First hole band in a continuum model of twisted bilayer WSe₂ at 3.7°

Take a moiré period of 5.1 nm and a mass of 0.43 mₑ, rounded so that a wave p = (h, j), in reciprocal vectors 60° apart, costs 179|p|² = 179(h² + hj + j²) meV. Summing over g = (1, 0), (−1, 1), (0, −1), and with illustrative couplings, one valley's holes see −10 Σ cos(g·r + 128°) in layer 1 and −10 Σ cos(g·r − 128°) in layer 2. Tunnelling out of layer 2 multiplies by −6 Σ exp(iq·r), over q = (−1/3, −1/3), (2/3, −1/3), (−1/3, 2/3). Bloch vector k has p = k + G + K in layer 1 and k + G − K in layer 2, with K = (1/3, 1/3). G is any reciprocal vector. With bands E₁(k) ≤ E₂(k) ≤ …, bound the first one's width W and the gap Δ = min E₂ − max E₁, and test whether the band is topological.

Bounds not marked as approximate are rounded outwards (lower ones down, upper ones up), scaled squared distances up and margins down. Percentages and bounds on W and Δ come from the printed numbers.

The potential is at least −29.8 and the tunnelling at most 18 in norm, so H ≥ 179|p|² − 47.8. Using that on the waves beyond a cutoff, in the Schur complement, gives a lower matrix to set against Ritz's. At Γ and ±K, combine each wave with its turns by 120°, which takes (1, 0) to (−1, 1), and by 240°, weighted by 1, ωᵐ and ω²ᵐ, with ω = exp(2πi/3). H conserves this rotation index m, and the waves with |p|² ≤ 1/3 give these small matrices:

k | m | layer: diagonal entry | size of coupling | lowest level ≤ | with more waves
Γ | 0 | 1: 179/3 − 10 cos 128° ≈ 65.82; 2: 179/3 − 10 cos 128° ≈ 65.82 | 12 | 53.9 | [53.6, 53.7]
Γ | 1 | 1: 179/3 − 10 cos 248° ≈ 63.41; 2: 179/3 − 10 cos 248° ≈ 63.41 | 6 | 57.5 | [56.7, 56.8]
Γ | 2 | 1: 179/3 − 10 cos 8° ≈ 49.76; 2: 179/3 − 10 cos 8° ≈ 49.76 | 6 | 43.8 | [43.5, 43.6]
K | 0 | 1: 179/3 − 10 cos 128° ≈ 65.82; 2: 0 | 6√3 | −1.6 | [−2.4, −2.3]
K | 1 | 1: 179/3 − 10 cos 8° ≈ 49.76 | – | 49.8 | [48.5, 48.6]
K | 2 | 1: 179/3 − 10 cos 248° ≈ 63.41 | – | 63.5 | [62.5, 62.6]

Inversion with the layers swapped gives −K the levels of K, with the same m. In the whole zone |k| ≤ 1/√3, and one lower matrix serves for all levels below 55 if the omitted waves lie higher:

waves | omitted waves at least | upper − lower for E₁ and E₂ at the corners
24 | 179(√(13/3) − 1/√3)² − 47.8 ≈ 357 | up to about 0.057
42 | 179(√(19/3) − 1/√3)² − 47.8 ≈ 625 | up to about 0.00019

The symmetry k → −k, the rotations and a mirror with complex conjugation leave 1/12 of the zone, a triangle with corners Γ = (0, 0), M = (1/2, 0) and K = (1/3, 1/3). Cut it into cells, and let μ ≤ E₁ be the lower matrix's least eigenvalue. For any point c, μ − 179|k − c|² is concave in k, so its least value at the corners bounds the whole cell. With rounded entries, four triangles give E₁ ≥ −2.5:

corners | μ there | c | 179 × squared distance to c | least difference
Γ, M, (1/6, 1/6) | 43.5, 7.9, 11.7 | (0.38, 0.06) | 30.6, 2.0, 6.2 | 5.5
(1/6, 1/6), (1/3, 1/12), K | 11.7, 7.7, −2.4 | (0.33, 0.32) | 13.5, 9.9, 0.1 | −2.5
(1/3, 1/12), (5/12, 1/6), K | 7.7, 1.0, −2.4 | (0.33, 0.32) | 9.9, 3.2, 0.1 | −2.5
(1/3, 1/12), M, (5/12, 1/6) | 7.7, 7.9, 1.0 | (5/12, 1/6) | 3.8, 3.8, 0 | 1.0

From above, freeze each cell's lowest state at its centre. Its energy is convex in k, so the corners prove E₁ ≤ 50.4:

corners | frozen state's energy there
Γ, (1/4, 0), (1/12, 1/12) | 50.4, 20.4, 30.0
(1/12, 1/12), (1/4, 0), (1/6, 1/6) | 29.1, 21.3, 12.4
(1/6, 1/6), M, K | 12.1, 11.6, −1.8
(1/4, 0), M, (1/6, 1/6) | 20.4, 9.6, 13.7

E₂ is bounded from below like E₁, after adding to the lower matrix a large multiple of the projector on the centre's lowest state, which has rank one. Conversely, E₁ ≤ −2.364 at K, E₁ ≥ 43.543 at Γ and E₂ ≤ 18.147 at M, so Δ ≤ −25.396 and W ≥ 45.907. The slack is the distance to that, as a share of it. Now bisect the worst cell repeatedly, each half keeping its parent's bound if that is better. Here the corner values and distances aren't rounded.

triangles, at most | min E₁ ≥ | max E₁ ≤ | min E₂ ≥ | W ≤ | slack | time
4 | −2.4 | 50.4 | 15.5 | 52.8 | 15% | 91 ms
16 | −2.392 | 43.549 | 18.064 | 45.941 | 0.074% | 0.3 s

So 45.907 ≤ W ≤ 45.941 and −25.485 ≤ Δ ≤ −25.396 meV. The bands overlap in energy, so these bounds don't show that band 1 is separate, or decide its Chern number.

As the bias (half of which is added to layer 1, and half taken from the last layer) varies from its 0 meV, these are the lowest state's m and the least margin by which it lies below the next:

bias | Γ | K | −K
0 | 2, by 10 | 0, by 50 | 0, by 50
5 | 2, by 10 | 0, by 55 | 0, by 46
15 | 2, by 11 | 0, by 65 | 0, by 36
40 | 2, by 13 | 0, by 90 | 0, by 13
80 | 2, by 13 | 0, by 129 | 1, by 11

So bands 1 and 2 touch at −K between 40 and 80.